Ising three-leg ladder, with J₁, J₂, J₃, J₄, J₅, J₆ and h

Each cell of an infinite three-leg ladder has spins a, b and c, each ±1. A prime marks a spin of the previous cell. The energy is the sum over cells of w = J₁(ab + bc) + J₂(aa′ + cc′) + J₃bb′ + J₄(ba′ + cb′) + J₅ac + J₆(aba′b′ + bcb′c′) − h(a + b + c). Bound the least energy per cell, E₀, over all sequences, for (J₁, J₂, J₃, J₄, J₅, J₆, h) = (2, 3, 3, 3, 1, 2, 2), (3, 9, 8, 3, −7, 2, 3) and (6, 5, 4, 3, 2, 2, 4).

A sequence is a walk v → v′ on 8 states, the last cell, and w(x) is the cost of appending x. For any function u, u(v′) − u(v) telescopes, so E₀ ≥ min [w + u(v′) − u(v)] over all steps. Any cycle's mean cost is an upper bound, and the best u reaches the minimum mean cycle.

For (2, 3, 3, 3, 1, 2, 2), no step is cheaper than appending ++− to −++, so E₀ ≥ −6 + 3 − 6 − 1 − 4 − 2 = −16. Howard's policy iteration chooses one step p from each state, at first the cheapest. It keeps the best cycle, reroutes the states that miss it, and solves u(v) = w − (cycle mean) + u(v′) along p. The next round takes the steps of least w + u(v′). The table gives each round's p, after rerouting, and its u.

v | w(+++) | w(++−) | w(+−+) | w(+−−) | w(−++) | w(−+−) | w(−−+) | w(−−−) | p₁ | u₁ | p₂ | u₂
+++ | 18 | 0 | −6 | −8 | 6 | −8 | −2 | 0 | +−− | 0 | +−− | −2
++− | 8 | 10 | −8 | −6 | −4 | 2 | −4 | 2 | +−− | 2 | +−− | 0
+−+ | −2 | 0 | 2 | 4 | −6 | 0 | −2 | 4 | −++ | 0 | −++ | 0
+−− | −4 | 2 | −8 | 14 | −8 | 2 | −12 | 14 | −−+ | −2 | −−+ | −5
−++ | 2 | −16 | −2 | −4 | 10 | −4 | 6 | 8 | ++− | −4 | ++− | −5
−+− | −8 | −6 | −4 | −2 | 0 | 6 | 4 | 10 | +++ | 2 | +++ | 1
−−+ | −10 | −8 | −2 | 0 | −10 | −4 | 14 | 20 | +++ | 0 | −++ | −4
−−− | −12 | −6 | −12 | 10 | −12 | −2 | 4 | 30 | +++ | −2 | −++ | −6

Gaps are relative to the full range of the energy per cell, from the minimum to the maximum mean cycle, 41.
Round 1: repeating (+−− −−+ +++) gives E₀ ≤ −10. A worst step, −−+ → −++, gives E₀ ≥ −10 − 4 = −14, a gap of 9.8%.
Round 2: repeating (+−− −−+ −++ ++−) gives E₀ ≤ −11. Take u = u₂. Then no excess Δ = w + u(v′) − u(v) + 11 is negative:

v | u | Δ(+++) | Δ(++−) | Δ(+−+) | Δ(+−−) | Δ(−++) | Δ(−+−) | Δ(−−+) | Δ(−−−)
+++ | −2 | 29 | 13 | 7 | 0 | 14 | 6 | 7 | 7
++− | 0 | 17 | 21 | 3 | 0 | 2 | 14 | 3 | 7
+−+ | 0 | 7 | 11 | 13 | 10 | 0 | 12 | 5 | 9
+−− | −5 | 10 | 18 | 8 | 25 | 3 | 19 | 0 | 24
−++ | −5 | 16 | 0 | 14 | 7 | 21 | 13 | 18 | 18
−+− | 1 | 0 | 4 | 6 | 3 | 5 | 17 | 10 | 14
−−+ | −4 | 3 | 7 | 13 | 10 | 0 | 12 | 25 | 29
−−− | −6 | 3 | 11 | 5 | 22 | 0 | 16 | 17 | 41

Δ vanishes along −++ → ++− → +−− → −−+ → −++, which repeats (++− +−− −−+ −++), so E₀ = −2J₄ − J₅ − 2J₆ = −11. No other cycle ties. A cheapest fault, …(++− +−− −−+ −++) ++− −++ (++− +−− −−+ −++)…, pays 2 on ++− → −++. Now vary h ≥ 0 alone. As E₀ is concave, certificates at the crossings and limits (not shown) prove the whole table.

a ground state | E₀ | range
(++− +−− −−+ −++) | −11 | 0 ≤ h ≤ 3
(++− −++) | −8 − h | 3 ≤ h ≤ 8
(+++ +−+) | −2h | 8 ≤ h ≤ 24
(+++) | 24 − 3h | h ≥ 24

For (3, 9, 8, 3, −7, 2, 3), no step is cheaper than appending +++ to −−−, so E₀ ≥ 6 − 18 − 8 − 6 − 7 + 4 − 9 = −38.

v | w(+++) | w(++−) | w(+−+) | w(+−−) | w(−++) | w(−+−) | w(−−+) | w(−−−) | p₁ | u₁
+++ | 26 | 12 | −10 | −4 | 18 | −24 | 2 | −20 | −+− | 2
++− | 4 | 34 | −24 | 10 | −4 | −2 | −12 | −6 | +−+ | 5
+−+ | −4 | 2 | 8 | 18 | −4 | −26 | 12 | −6 | −+− | 0
+−− | −18 | 16 | −14 | 40 | −18 | −12 | −10 | 16 | +++ | 13
−++ | −2 | −16 | −18 | −12 | 34 | −8 | 22 | 0 | +−+ | 11
−+− | −24 | 6 | −32 | 2 | 12 | 14 | 8 | 14 | +−+ | −3
−−+ | −24 | −18 | −8 | 2 | 4 | −18 | 40 | 22 | +++ | 7
−−− | −38 | −4 | −30 | 24 | −10 | −4 | 18 | 44 | +++ | −7

Round 1: repeating (−+− +−+) gives E₀ ≤ −29. Take u = u₁. Then no excess Δ = w + u(v′) − u(v) + 29 is negative:

v | u | Δ(+++) | Δ(++−) | Δ(+−+) | Δ(+−−) | Δ(−++) | Δ(−+−) | Δ(−−+) | Δ(−−−)
+++ | 2 | 55 | 44 | 17 | 36 | 56 | 0 | 36 | 0
++− | 5 | 30 | 63 | 0 | 47 | 31 | 19 | 19 | 11
+−+ | 0 | 27 | 36 | 37 | 60 | 36 | 0 | 48 | 16
+−− | 13 | 0 | 37 | 2 | 69 | 9 | 1 | 13 | 25
−++ | 11 | 18 | 7 | 0 | 19 | 63 | 7 | 47 | 11
−+− | −3 | 10 | 43 | 0 | 47 | 55 | 43 | 47 | 39
−−+ | 7 | 0 | 9 | 14 | 37 | 37 | 1 | 69 | 37
−−− | −7 | 0 | 37 | 6 | 73 | 37 | 29 | 61 | 73

Δ vanishes along −−− → +++ → −−−, which repeats (+++ −−−), so E₀ = 2J₁ − 2J₂ − J₃ − 2J₄ + J₅ + 2J₆ = −29. The only other such cycle, (+−+ −+−), shares no state with it, so there is no residual entropy. Now vary h ≥ 0 alone.

a ground state | E₀ | range
(+++ −−−) | −29 | 0 ≤ h ≤ 8
(+++ −+−) | −21 − h | 8 ≤ h ≤ 20
(+++ +−+) | −1 − 2h | 20 ≤ h ≤ 36
(+++) | 35 − 3h | h ≥ 36

For (6, 5, 4, 3, 2, 2, 4), no step is cheaper than appending +−+ to −−−, so E₀ ≥ −12 − 10 + 4 + 2 − 4 − 4 = −24.

v | w(+++) | w(++−) | w(+−+) | w(+−−) | w(−++) | w(−+−) | w(−−+) | w(−−−) | p₁ | u₁ | p₂ | u₂
+++ | 26 | −2 | −12 | −8 | 4 | −16 | −2 | 10 | −+− | 2/3 | −+− | 2/3
++− | 12 | 12 | −18 | −2 | −10 | −2 | −8 | 16 | +−+ | 0 | +−+ | 0
+−+ | 4 | −4 | −2 | 6 | −10 | −10 | 0 | 16 | −++ | 4/3 | −++ | 4/3
+−− | −2 | 2 | −16 | 20 | −16 | −4 | −14 | 30 | +−+ | 2 | −++ | −14/3
−++ | 6 | −22 | −12 | −8 | 12 | −8 | 10 | 22 | ++− | −16/3 | ++− | −16/3
−+− | −8 | −8 | −18 | −2 | −2 | 6 | 4 | 28 | +−+ | 0 | +−+ | 0
−−+ | −8 | −16 | −10 | −2 | −10 | −10 | 20 | 36 | ++− | 2/3 | ++− | 2/3
−−− | −14 | −10 | −24 | 12 | −16 | −4 | 6 | 50 | +−+ | −6 | +−+ | −6

Gaps are relative to the full range, 200/3.
Round 1: repeating (+−+ −++ ++−) gives E₀ ≤ −50/3. The worst step, +−− → −++, gives E₀ ≥ −16 − 16/3 − 2 = −70/3, a gap of 10%.
Round 2: repeating (+−+ −++ ++−) gives E₀ ≤ −50/3. Take u = u₂. Then no excess Δ = w + u(v′) − u(v) + 50/3 is negative:

v | u | Δ(+++) | Δ(++−) | Δ(+−+) | Δ(+−−) | Δ(−++) | Δ(−+−) | Δ(−−+) | Δ(−−−)
+++ | 2/3 | 128/3 | 14 | 16/3 | 10/3 | 44/3 | 0 | 44/3 | 20
++− | 0 | 88/3 | 86/3 | 0 | 10 | 4/3 | 44/3 | 28/3 | 80/3
+−+ | 4/3 | 20 | 34/3 | 44/3 | 50/3 | 0 | 16/3 | 16 | 76/3
+−− | −14/3 | 20 | 70/3 | 20/3 | 110/3 | 0 | 52/3 | 8 | 136/3
−++ | −16/3 | 86/3 | 0 | 34/3 | 28/3 | 86/3 | 14 | 98/3 | 38
−+− | 0 | 28/3 | 26/3 | 0 | 10 | 28/3 | 68/3 | 64/3 | 116/3
−−+ | 2/3 | 26/3 | 0 | 22/3 | 28/3 | 2/3 | 6 | 110/3 | 46
−−− | −6 | 28/3 | 38/3 | 0 | 30 | 4/3 | 56/3 | 88/3 | 200/3

Δ vanishes along −++ → ++− → +−+ → −++, which repeats (++− +−+ −++), so E₀ = (−2J₁ − 2J₂ − J₃ − 2J₄ − J₅ − 2J₆ − 3h)/3 = −50/3. No other cycle ties. A cheapest fault, …(++− +−+ −++) ++− −++ (++− +−+ −++)…, pays 4/3 on ++− → −++. Now vary h ≥ 0 alone.

a ground state | E₀ | range
(+−+ −+−) | −14 | 0 ≤ h ≤ 4/3
(++− +−+ −++) | (−38 − 3h)/3 | 4/3 ≤ h ≤ 50/3
(+++ +−+) | 4 − 2h | 50/3 ≤ h ≤ 34
(+++) | 38 − 3h | h ≥ 34